Slowest relaxation of a stirred mixture of 4 species

N particles react by
A + C ⇌ A + D, k = 2 forward, 4 back
A + D ⇌ 2B, k = 3 forward, 9 back
B + C ⇌ B + D, k = 1 forward, 2 back
2C ⇌ C + D, k = 1 forward, 2 back
at rates k·nn′/N, or k·n(n − 1)/N for like reactants. Bound the master equation's least nonzero decay rate Δ, over all compositions, as N → ∞.

All bounds are rounded outwards (lower ones down, upper ones up). The percentage width comes from the printed bounds.

Write dp/dt = −Hp/N. Detailed balance holds at A:B:C:D = 3:1:2:1, so H is similar to a sum of positive terms hᵢⱼ, one for each pair of particles. It conserves n(B) + 2n(C) + 2n(D). Two particles: H = [[2,−4,0], [−2,7,−18], [0,−3,18]] on AC,AD,BB; H = [[1,−2], [−1,2]] on BC,BD; H = [[2,−2], [−2,2]] on CC,CD; and H = 0 on any other pair. So a pair term has norm at most 21.762.

Upper bounds. The fractions obey a′ = −3ad + 9b², b′ = 6ad − 18b², c′ = −2ac + 4ad − bc + 2bd − c² + 2cd, d′ = 2ac − 7ad + 9b² + bc − 2bd + c² − 2cd. Near an equilibrium, linear observables are eigenfunctions up to an error of order 1/√N, so each nonzero eigenvalue x of the linearized dynamics is at least Δ. Among the species present, its matrix is minus the Jacobian. For absent species it is instead minus the rate matrix of one such particle in that background, which counts as lost when a reaction leaves two of them. A search for equilibria with low x gave these examples. By composition A:B:C:D,
1:0:0:0 has [[0,0,0,0], [0,0,0,0], [0,0,2,−4], [0,0,−2,7]], x²(x² − 9x + 6) = 0, so Δ ≤ (9 − √57)/2 ≤ 0.725083.
0:0:0:1 has [[7,0,0,0], [0,2,0,0], [0,0,2,0], [0,0,0,0]], x(x − 2)²(x − 7) = 0, so Δ ≤ 2.
0:0:2:1 has [[3,0,0,0], [0,0,0,0], [0,0,2,−4], [0,0,−2,4]]/3, x²(x − 1)(x − 2) = 0, so Δ ≤ 1.
108:6:2:1 has [[3,−108,0,324], [−6,216,0,−648], [0,0,224,−448], [3,−108,−224,772]]/117, x²(1521x² − 15795x + 24416) = 0, so Δ ≤ 1.890.
3:1:2:1 has [[3,−18,0,9], [−6,36,0,−18], [0,0,9,−18], [3,−18,−9,27]]/7, x²(x − 3)(7x − 54) = 0, so Δ ≤ 3.
3:2:8:4 has [[12,−36,0,9], [−24,72,0,−18], [0,0,16,−32], [12,−36,−16,41]]/17, x²(289x² − 2397x + 4176) = 0, so Δ ≤ 2.490.

Lower bounds. H² sums products of pair terms that coincide (≥ 0), share one particle (T) or are disjoint (R ≥ 0). If T + tR ≥ κH for n particles and some fixed t, averaging over the n-subsets of N particles gives T + tR(n − 3)/(N − 3) ≥ κH(N − 2)/(n − 2). For large N the left side is at most H², so Δ ≥ κ/(n − 2). For n = 3, κ is the least generalized eigenvalue away from the zero mode. On the classes of connected states on which H acts:
AAC,AAD,ABB: H = [[4,−8,0], [−4,14,−18], [0,−6,18]], T = [[24,−72,72], [−36,114,−126], [12,−42,54]], κ² − 9κ + 6 = 0, κ = (9 − √57)/2
ABC,ABD,BBB: H = [[3,−6,0], [−3,9,−54], [0,−3,54]], T = [[12,−30,108], [−15,144,−2052], [3,−114,1944]], κ² − 40κ + 142 = 0, κ = 20 − √258
ACC,ACD,ADD,BBC,BBD: H = [[6,−6,0,0,0], [−6,11,−8,−18,0], [0,−2,14,0,−18], [0,−3,0,20,−4], [0,0,−6,−2,22]], T = [[40,−58,48,36,0], [−58,96,−128,−108,144], [12,−32,98,72,−198], [6,−18,48,78,−156], [0,12,−66,−78,210]], 27κ⁴ − 624κ³ + 4179κ² − 7232κ + 2058 = 0, κ = 0.3527
BCC,BCD,BDD: H = [[4,−4,0], [−4,5,−4], [0,−1,4]], T = [[18,−22,16], [−22,28,−24], [4,−6,8]], 2κ² − 13κ + 10 = 0, κ = (13 − √89)/4
CCC,CCD,CDD: H = [[6,−4,0], [−6,6,−4], [0,−2,4]], T = [[36,−32,16], [−48,44,−24], [12,−12,8]], κ² − 8κ + 4 = 0, κ = 4 − 2√3
So Δ ≥ 0.352.
For n = 4, t = 1, κ is the least generalized eigenvalue away from the zero mode. On the worst classes of connected states on which H acts:
AAAC,AAAD,AABB: H = [[6,−12,0], [−6,21,−18], [0,−9,18]], T + R = [[72,−216,144], [−108,342,−252], [36,−126,108]], κ² − 18κ + 24 = 0, κ = 9 − √57
AACC,AACD,AADD,ABBC,ABBD,BBBB: H = [[10,−10,0,0,0,0], [−10,20,−16,−18,0,0], [0,−4,28,0,−18,0], [0,−6,0,22,−8,0], [0,0,−12,−4,29,−108], [0,0,0,0,−3,108]], T + R = [[144,−220,160,108,0,0], [−220,418,−624,−306,360,0], [40,−156,620,144,−576,1944], [36,−102,192,228,−360,432], [0,60,−384,−180,912,−12096], [0,0,36,6,−336,9720]], κ = 1.790
ACCC,ACCD,ACDD,ADDD,BBCC,BBCD,BBDD: H = [[12,−8,0,0,0,0,0], [−12,17,−12,0,−18,0,0], [0,−6,20,−12,0,−18,0], [0,0,−2,21,0,0,−18], [0,−3,0,0,24,−6,0], [0,0,−6,0,−6,26,−8], [0,0,0,−9,0,−2,26]], T + R = [[180,−180,96,0,72,0,0], [−270,352,−356,144,−288,252,0], [72,−178,354,−384,216,−378,288], [0,12,−64,294,0,72,−396], [18,−48,72,0,268,−280,48], [0,42,−126,144,−280,432,−392], [0,0,24,−198,12,−98,452]], κ = 0.9276
BCCC,BCCD,BCDD,BDDD: H = [[9,−6,0,0], [−9,10,−8,0], [0,−4,9,−6], [0,0,−1,6]], T + R = [[102,−92,48,0], [−138,150,−124,48], [36,−62,88,−72], [0,4,−12,24]], 6κ³ − 143κ² + 862κ − 1192 = 0, κ = 1.978
CCCC,CCCD,CCDD,CDDD: H = [[12,−6,0,0], [−12,12,−8,0], [0,−6,10,−6], [0,0,−2,6]], T + R = [[168,−120,48,0], [−240,216,−144,48], [72,−108,120,−72], [0,12,−24,24]], (κ − 8)(κ² − 20κ + 24) = 0, κ = 10 − 2√19
So Δ ≥ 0.463.

Lower bounds on Δ as n grows. Knabe's version uses only the n-particle gap ε and the pair term's norm, and the other columns are κ/(n − 2):
n | largest matrix | gap ε of H ≥ | Knabe (ε − 21.762)/(n − 2) | t = 0 | t = 1 | t = 100 | seconds
3 | 5 | 4 | none | 0.352 | 0.352 | 0.352 | 0.04
4 | 7 | 5.174 | none | 0.418 | 0.463 | 0.580 | 0.06
5 | 9 | 6.234 | none | 0.469 | 0.539 | 0.673 | 0.08
7 | 15 | 8.732 | none | 0.535 | 0.637 | 0.725082 | 0.1
10 | 26 | 13.8 | none | 0.535 | 0.725082 | 0.725082 | 0.2
15 | 51 | 22.04 | 0.0213 | 0.535 | 0.725082 | 0.725082 | 0.4
25 | 126 | 29.58 | 0.339 | 0.535 | 0.725082 | 0.725082 | 1

So 0.725082 ≤ Δ ≤ 0.725083, a width of under 0.001% of the upper bound. A worst state (uncertified) at n = 25, t = 100 has mean composition 95:3:2:<1%, against 100:0:0:0% for the best equilibrium above.